Weighted cluster bounds for the Kondo–Heisenberg model on the triangular lattice at n = 1

Spin-½ electrons move on an infinite two-dimensional lattice. Each site i also has a localized spin ½, labelled i′. The bond vectors, in the lattice basis, are (1,0), (0,1), (1,1). Each site has six bonds.

  H = Σ_bonds [−t T_ij + J′ S_i′·S_j′] + Σ_sites J_K S_i·S_i′,

with T_ij = Σ_σ (c†_iσ c_jσ + h.c.), n_i = n_i↑ + n_i↓ and S_i the spin at i. Here t = 1, J′ = 2 and J_K = 3. There is n = 1 electron per site, and e is the ground-state energy per site. How well do clusters of 2 to 5 sites bound e from below?

Bounds are rounded outwards (lower ones down, upper ones up), and levels are rounded down unless marked “about”. Unless stated otherwise, gaps and percentages come from the printed numbers.

Single bonds. Sharing each site's terms equally among its bonds writes H as a sum of two-site operators h.
  3 per cell: h = −T_12 + 2 S_1′·S_2′ + 0.5(S_1·S_1′ + S_2·S_2′). With N = 0 to 4 electrons the lowest levels are −1.5, −0.625 − 0.25√57 ≥ −2.5125, −3.5268, −0.625 − 0.25√57 ≥ −2.5125 and −1.5.
A bond holds N = 2 on average, and that level lies on the levels' lower convex hull, so e ≥ 3 × [−3.5268] = −10.5804.

Upper bounds come from trial states. Uncorrelated sites, filled at random so as to minimize just the on-site terms, have energy −2.25. A Fermi sea among frozen local spins (hardly any net spin) gives e ≤ −2.8445. Separate strips holding 11/15 of the bonds, in matrix-product states of bond dimension 120, give e ≤ −3.1641. A gap is the distance from a lower bound to −3.1641, relative to the energy −2.25 + 3.1641 = 0.9141 gained over the uncorrelated sites.

Anderson's clusters. Averaging a ground state over the lattice's symmetries keeps its energy and gives equivalent terms equal means. So if a cluster operator h has the same total coefficient, for each type of term, as one cell of H − μ Σ n_i, then e − μ = ⟨h⟩, which is at least the lowest level λ of h over all sectors of particle number and Sᶻ. Each bound has its own best μ, and a cluster's means refer to a mixture of the lowest states of h with the right density. The table gives the lower bound on e when each total is shared equally, and when the shares are optimized. Sites are named by position, so 10 is the site at (1,0).
row | sites | shape | bonds | largest sector | equal weights | optimized | gap | seconds
(a) | 00 01 11 | triangle | 3 | 56 | −5.3996 | −5.3996 | 245% | <0.1
(b) | 00 01 10 11 | two triangles | 5 | 346 | −5.2464 | −4.6304 | 160% | 0.3
(c) | 00 01 02 11 12 | three triangles | 7 | 2252 | −4.7922 | −4.3977 | 135% | 2
Optimized, (b) with 4 sites beats every equal-weight row.

Number the sites as listed, from 1. Row (b) has bonds 12 13 14 24 34. Its optimized weights, at μ = 1.06, round to
  h = −2.35(T_12 + T_13 + T_24 + T_34)/4 − 0.65 T_14 + 2.9(S_1·S_1′ + S_4·S_4′)/2 + 0.1(S_2·S_2′ + S_3·S_3′)/2 + 3.82(S_1′·S_2′ + S_1′·S_3′ + S_2′·S_4′ + S_3′·S_4′)/4 + 2.18 S_1′·S_4′ − 1.01(n_1 + n_4)/2 − 0.05(n_2 + n_3)/2.
With 0, 1, 2, … electrons the lowest levels are about −1.64, −3.66, −5.64, −5.690, −5.690, −5.685, −5.42, −4.64, −3.76. The proved minimum gives e ≥ −5.6904 + 1.06 = −4.6304.

Row (c) has bonds 12 14 23 24 25 35 45. In its certificate, at μ = 0.97, h is the sum over rows of the coefficient times the average of the operators.
operators | equal share | mean at equal shares (uncertified) | optimized coefficient, rounded
T_ij, total −3:
  T_12, T_23 | 2/7 | 0.89 | −0.72
  T_14, T_35 | 2/7 | 1.01 | −0.58
  T_24, T_25 | 2/7 | 0.92 | −1.17
  T_45 | 1/7 | 0.78 | −0.53
S_i·S_i′, total 3:
  S_1·S_1′, S_3·S_3′ | 2/5 | −0.22 | 0.38
  S_2·S_2′ | 1/5 | −0.05 | 1.48
  S_4·S_4′, S_5·S_5′ | 2/5 | −0.11 | 1.14
S_i′·S_j′, total 6:
  S_1′·S_2′, S_2′·S_3′ | 2/7 | −0.40 | 1.56
  S_1′·S_4′, S_3′·S_5′ | 2/7 | −0.19 | 1.04
  S_2′·S_4′, S_2′·S_5′ | 2/7 | −0.07 | 2.78
  S_4′·S_5′ | 1/7 | −0.57 | 0.62
n_i, total −0.97:
  n_1, n_3 | 2/5 | 1.22 | 0
  n_2 | 1/5 | 0.64 | −0.47
  n_4, n_5 | 2/5 | 0.96 | −0.5
The levels are about −1.50, −3.31, −4.93, −5.23, −5.365, −5.369, −5.370, −5.09, −4.65, −4.12, −3.44. The proved minimum gives e ≥ −5.3703 + 0.97 = −4.4003. A separate certificate, not shown, has less rounded coefficients, and its own minimum over all particle numbers gives −4.3977. Equal weights let ⟨n_1⟩ exceed ⟨n_2⟩ by 0.58, and the optimum brings both to about 1.00.

Reweighting (c) gains 0.3945, or 24% of its gap at equal weights. By the unrounded bounds of separate runs, reweighting only S_i·S_i′ with S_i′·S_j′ gives 62% of that gain, only n_i gives 21% and only T_ij gives 3%. Reweighting all but S_i·S_i′ with S_i′·S_j′ gives 32%, all but n_i gives 69% and all but T_ij gives 78%.

The gap 1.2336 of (c) splits among the terms of H by the difference of their uncertified means:
term | coefficient per site | mean in the bound | in the best trial state | part of the gap
T_ij | −3 | 0.8057 | 0.3660 | 1.319
S_i·S_i′ | 3 | −0.2221 | −0.4928 | −0.812
S_i′·S_j′ | 6 | −0.2191 | −0.0979 | 0.727

Result: −4.3977 ≤ e ≤ −3.1641, a gap of 135%. The lower bound comes from the separate certificate for row (c). The best mean-field energy found, −2.8445, is too high by 0.3196 to 1.5532.